Resonant atoms and molecules on the square lattice at filling 2

Each site of the infinite square lattice holds any number of atoms a and molecules b, with n = n_a + 2n_b. A site has 4 neighbours.
H = −Σ_⟨ij⟩ K_ij + Σ u_i, with K_ij = a_i†a_j + ½b_i†b_j + h.c. and u = 8n(n − 1) + 16n_b − 4(b†a² + h.c.).
Bound e, the lowest energy per site at mean density ⟨n⟩ = 2.

Bounds and percentage ranges are rounded outwards (lower ends down, upper ends up). Gaps and other percentages come from the printed numbers.

Anderson's bound writes H as a sum of overlapping cluster Hamiltonians h, each at least its lowest level. A chemical potential handles the density: replacing u by v = u − 15.3n shifts e by −30.6. Each h conserves N = Σ n, so small N can be diagonalized (levels at or near the minimum are rounded down, to certified floors). For the tail of large N, h is bounded by a sum of one-site floors, since ±K_ij ≤ n_i + n_j, and b†a² + h.c. ≤ 4n_b + ¼n_a(n_a − 1) gives u ≥ −7n + 7n².
A bond has h = −K₁₂ + ¼(v₁ + v₂). For N = 0…5 the lowest levels are 0, −4.825, −8.515, −10.0973, −10.096, −8.097. For whole n the floor is 1.75n² − 6.575n ≥ 3n − 12.975 on each end, so h ≥ 3N − 25.95, which is at least −7.95 from N = 6 on. So e ≥ 30.6 + 2 × (−10.0973) ≥ 10.405.

For the star of bonds around a site, let h be 0.61u − 11.91n at the centre, plus the mean of 0.39u − 6.69n − 2K over its 4 neighbours. For N = 0…15 the lowest levels are 0, −12.007, −15.975, −18.309, −20.342, −22.114, −23.585, −24.579, −25.229, −25.574, −25.5895, −25.198, −24.447, −23.365, −21.943, −20.142. For whole n the floor is 4.27n² − 18.18n ≥ 2n − 23.28 on the centre and 0.6825n² − 2.855n ≥ 2n − 8.5 on each of 4 tips, so h ≥ 2N − 57.28, which is at least −25.28 from N = 16 on. The stars add up to H with u replaced by u − 18.6n, so e ≥ 37.2 − 25.5895 ≥ 11.610.

Trial states bound e from above. The best Gutzwiller product of one-site states that was found has probabilities P(0), P(1), … ≈ 0.003, 0.174, 0.650, 0.165, 0.008, <0.001, … with |⟨a⟩| = 1.10 and |⟨b⟩| = 0.10. From its unrounded amplitudes, on-site energy 17.1505 and hopping −4.8494 give e ≤ 12.302. Products of clusters of 2 sites, holding 1/4 of the bonds, give 12.248. Those of 3 sites, holding 1/3 of the bonds, give 12.229.

In the table, a cluster's bonds first have equal weights within a class, each with its share of its ends. Then each u, n and bond gets its own weight. The chemical potential is optimized for every entry. Sectors up to the listed N are certified one by one, on symmetric states, which hold the lowest level by Perron–Frobenius. Gaps from the reweighted bounds to 12.229 are relative to T = 4.88, the size of the hopping energy in the cluster product.
clusters | sites | N ≤ | states in the largest sector | e ≥ (equal) | e ≥ (reweighted) | gap | seconds
bonds | 2 | 18 | 195 | 10.408 | 10.408 | 37% | 0.2
pairs of adjacent bonds | 3 | 10 | 332 | 11.039 | 11.096 | 23% | 0.4
4-rings | 4 | 12 | 977 | 11.342 | 11.342 | 18% | 0.3
stars | 5 | 15 | 6792 | 11.575 | 11.611 | 13% | 2

Once averaged over the lattice's symmetries, a state has the same ⟨n⟩, ⟨u⟩ and ⟨K⟩ throughout each class, and reweighting exploits that. The optimum of the equally weighted stars has these uncertified averages:
part | averages | its best share of the class's u or K
α: 1 site of degree 4 | ⟨n⟩ = 2.00, ⟨u⟩ = 17.05 | 0.61
β: 4 sites of degree 1 | ⟨n⟩ = 2.00, ⟨u⟩ = 16.41 | 0.39
4 bonds α–β | ⟨K⟩ = 2.58 | 1.00
After reweighting, ⟨u⟩ = 16.80 on sites and ⟨K⟩ = 2.59 on bonds. Leaving the weights of n or of u unoptimized gives 11.583 or 11.575. With all weights free, also making equivalent sites agree on every P(n) up to n = 5 gives 11.614. At the reweighted optimum (11.611) the 5-site cluster has N = 10, and P(n) ≈ 0.003, 0.155, 0.687, 0.150, 0.005, <0.001, … on a site of degree 4, against 0.004, 0.171, 0.655, 0.163, 0.007, <0.001, … in the cluster product. Thus 11.614 ≤ e ≤ 12.229, and the Gutzwiller bound is too high by 1.4% to 15% of T.

With the hopping scaled by s, using reweighted stars:
s | e ≥ | Gutzwiller e ≤
1/4 | 14.095 | 14.203
1/2 | 13.662 | 14.134
3/4 | 12.797 | 13.404
5/4 | 10.238 | 11.013
3/2 | 8.753 | 9.607
2 | 5.572 | 6.568
As e is concave in s, the true hopping energy at s = 1 is at least (5.572 − 12.229)/1 = −6.657 and at most (12.229 − 13.662)/0.5 = −2.866.